Ground-state bootstrap of a chain of quartic oscillators

On the whole of ℝ⁴, with ħ = 1, H = 0.5p_x² + p_y² + 0.5p_z² + 0.5p_w² + V and
  V = 0.25(x⁴ + y⁴ + z⁴ + w⁴) − (xy + yz + zw).
Bound the ground energy E₀ on both sides.

Bounds, including derived ones, are rounded outwards (lower ones down, upper ones up). Widths and growth factors come from the printed numbers.

Expanded, V = 0.25x⁴ + 0.25y⁴ + 0.25z⁴ + 0.25w⁴ − xy − yz − zw. The ground state is invariant under (x, y, z, w) → (−x, −y, −z, −w). The partial derivatives of V are
  V_x = x³ − y
  V_y = y³ − x − z
  V_z = z³ − y − w
  V_w = w³ − z
Stationarity, ⟨[H, O]⟩ = 0, gives
  O = xp_x: ⟨p_x²⟩ = ⟨x⁴⟩ − ⟨xy⟩
  O = yp_y: ⟨p_y²⟩ = 0.5⟨y⁴⟩ − 0.5⟨xy⟩ − 0.5⟨yz⟩
  O = zp_z: ⟨p_z²⟩ = ⟨z⁴⟩ − ⟨yz⟩ − ⟨zw⟩
  O = wp_w: ⟨p_w²⟩ = ⟨w⁴⟩ − ⟨zw⟩
  O = 2xp_y − yp_x: −⟨x³y⟩ + 2⟨xy³⟩ − 2⟨x²⟩ − 2⟨xz⟩ + ⟨y²⟩ = 0
  O = xp_z − zp_x: −⟨x³z⟩ + ⟨xz³⟩ − ⟨xy⟩ − ⟨xw⟩ + ⟨yz⟩ = 0
So E₀ = ⟨ε⟩, with ε = 0.75x⁴ + 0.75y⁴ + 0.75z⁴ + 0.75w⁴ − 2xy − 2yz − 2zw.

Every state has ⟨O†O⟩ ≥ 0, and the ground state also has ⟨O†[H, O]⟩ ≥ 0, as O cannot lower its energy. For O = ∂_x + W, with a polynomial W, these are ⟨P⟩ ≥ 0 and ⟨N⟩ ≥ 0, where
  P = xV_x + W² − W_x, N = ½V_xx − 2WV_x + 0.5W_x² + W_y² + 0.5W_z² + 0.5W_w², and likewise in the other variables, with their own ⟨p²⟩ from above as the first term of P.

From below:
  O = ∂_x + x − 0.4y − 0.2z − 0.1w: P₁ = x⁴ + x² − 1.8xy − 0.4xz − 0.2xw + 0.16y² + 0.16yz + 0.08yw + 0.04z² + 0.04zw + 0.01w² − 1
  O = ∂_y − 0.4x + 0.9y − 0.4z − 0.1w: P₂ = 0.5y⁴ + 0.16x² − 1.22xy + 0.32xz + 0.08xw + 0.81y² − 1.22yz − 0.18yw + 0.16z² + 0.08zw + 0.01w² − 0.9
  O = ∂_z − 0.2x − 0.4y + 1.1z − 0.5w: P₃ = z⁴ + 0.04x² + 0.16xy − 0.44xz + 0.2xw + 0.16y² − 1.88yz + 0.4yw + 1.21z² − 2.1zw + 0.25w² − 1.1
  O = ∂_w − 0.1x − 0.1y − 0.5z + w: P₄ = w⁴ + 0.01x² + 0.02xy + 0.1xz − 0.2xw + 0.01y² + 0.1yz − 0.2yw + 0.25z² − 2zw + w² − 1
  ε − 0.5P₁ − P₂ − 0.5P₃ − 0.5P₄ = 0.25x⁴ + 0.25y⁴ + 0.25z⁴ + 0.25w⁴ − 0.685x² + 0.03xy + 0.05xz + 0.02xw − 0.975y² + 0.03yz + 0.04yw − 0.91z² − 0.05zw − 0.64w² + 2.45
This is −0.5 plus a sum of squares, whose exact Gram blocks have sizes 10 and 2.
Hence E₀ ≥ −0.5.

From above:
  O = ∂_x + 1.81x − 0.144y − 0.067z − 0.025w: N₅ = −3.62x⁴ + 0.288x³y + 0.134x³z + 0.05x³w + 1.5x² + 3.62xy − 0.288y² − 0.134yz − 0.05yw + 1.661343
  O = ∂_y − 0.144x + 1.24y − 0.189z − 0.081w: N₆ = 0.288xy³ − 2.48y⁴ + 0.378y³z + 0.162y³w − 0.288x² + 2.48xy − 0.666xz − 0.162xw + 1.5y² + 2.48yz − 0.378z² − 0.162zw + 1.569109
  O = ∂_z − 0.067x − 0.189y + 1.53z − 0.101w: N₇ = 0.134xz³ + 0.378yz³ − 3.06z⁴ + 0.202z³w − 0.134xy − 0.134xw − 0.378y² + 3.06yz − 0.58yw + 1.5z² + 3.06zw − 0.202w² + 1.213516
  O = ∂_w − 0.025x − 0.081y − 0.101z + 1.8w: N₈ = 0.05xw³ + 0.162yw³ + 0.202zw³ − 3.6w⁴ − 0.05xz − 0.162yz − 0.202z² + 3.6zw + 1.5w² + 1.631974
  −ε − 0.26N₅ − 0.43N₆ − 0.33N₇ − 0.27N₈ = 0.1912x⁴ − 0.07488x³y − 0.03484x³z − 0.013x³w − 0.12384xy³ − 0.04422xz³ − 0.0135xw³ + 0.3164y⁴ − 0.16254y³z − 0.06966y³w − 0.12474yz³ − 0.04374yw³ + 0.2598z⁴ − 0.06666z³w − 0.05454zw³ + 0.222w⁴ − 0.26616x² + 0.03662xy + 0.29988xz + 0.11388xw − 0.44538y² + 0.00238yz + 0.2044yw − 0.27792z² + 0.08786zw − 0.33834w² − 1.94775931
This is −2.8 plus a sum of squares, whose exact Gram matrix has size 11.
Hence E₀ ≤ 2.8.

Give weight 1 to x, y, z and w and weight 2 to each momentum. Both conditions, for all O up to a total weight, and stationarity, for products of two such O, form a semidefinite program in the moments. Its least and greatest ⟨H⟩ bound E₀, and its duals are checked exactly. The width between the bounds is relative to the zero-point energy, E₀ − min V ≈ 3.90.

constraints | free moments | lower | upper | width | seconds
⟨V⟩ with position moments only | 45 | −2.3999 | none | — | 0.05
weight 2, without ⟨O†[H, O]⟩ ≥ 0 | 39 | −0.08 | none | — | 0.07
weight 2 (19 operators) | 39 | −0.08 | 2.52 | 0.67 | 0.1
weight 3 (55 operators) | 143 | 1.454 | 1.77 | 0.081 | 3

Trial states give E₀ ≤ 1.76 (Hartree product) and E₀ ≤ 1.500 (20 oscillator states a variable).

With constraints left out at weight 3, each bound's distance from the opposite end of the best interval, [1.454, 1.500], grows by the factor in brackets:

restriction | lower | upper
no O above weight 2 mixes variables | 1.36 (×3.0) | 1.80 (×1.1)
no O above weight 2 mixes three variables | 1.453 (×1.0) | 1.77 (×1.0)
⟨O†[H, O]⟩ ≥ 0 only to weight 2, stationarity kept | −0.08 (×34) | 2.52 (×3.4)
⟨O†O⟩ only to weight 2 | −0.05 (×34) | 2.51 (×3.3)
no O of weight 3 acts on x | 1.20 (×6.5) | 1.90 (×1.4)

The same constraints bound other means. The further columns are uncertified.

mean of | certified at weight 3 | a loose optimum at weight 2, without ⟨O†[H, O]⟩ ≥ 0 | Hartree product state
x² | [0.51, 0.82] | 1.271 | 0.72
y² | [0.69, 1.21] | 1.85 | 1.07
z² | [0.60, 1.22] | 1.76 | 1.07
w² | [0.52, 0.86] | 1.29 | 0.76
xy | [0.21, 0.66] | 1.14 | 0.47
zw | [0.23, 0.73] | 1.16 | 0.55
yw | [0.08, 0.62] | 1.02 | 0.50
x⁴ | [0.78, 1.41] | 1.615 | 1.16
p_x² | [0.55, 0.75] | 0.48 | 0.70

The loose optimum has ⟨x⁴⟩/⟨x²⟩² = 1.00, as if |x| took a single value, while the true ratio is in [1.1, 5.5]. The covariance of x and y is in [0.21, 0.66], so they are correlated. O = 0.87x + 0.44y + z + 0.73w − 0.09x³ has zero mean, ⟨O[H, O]⟩ ≤ 1.2466 and ⟨O²⟩ ≥ 2.3161, so E₁ − E₀ ≤ 0.539 (diagonalization gives 0.262).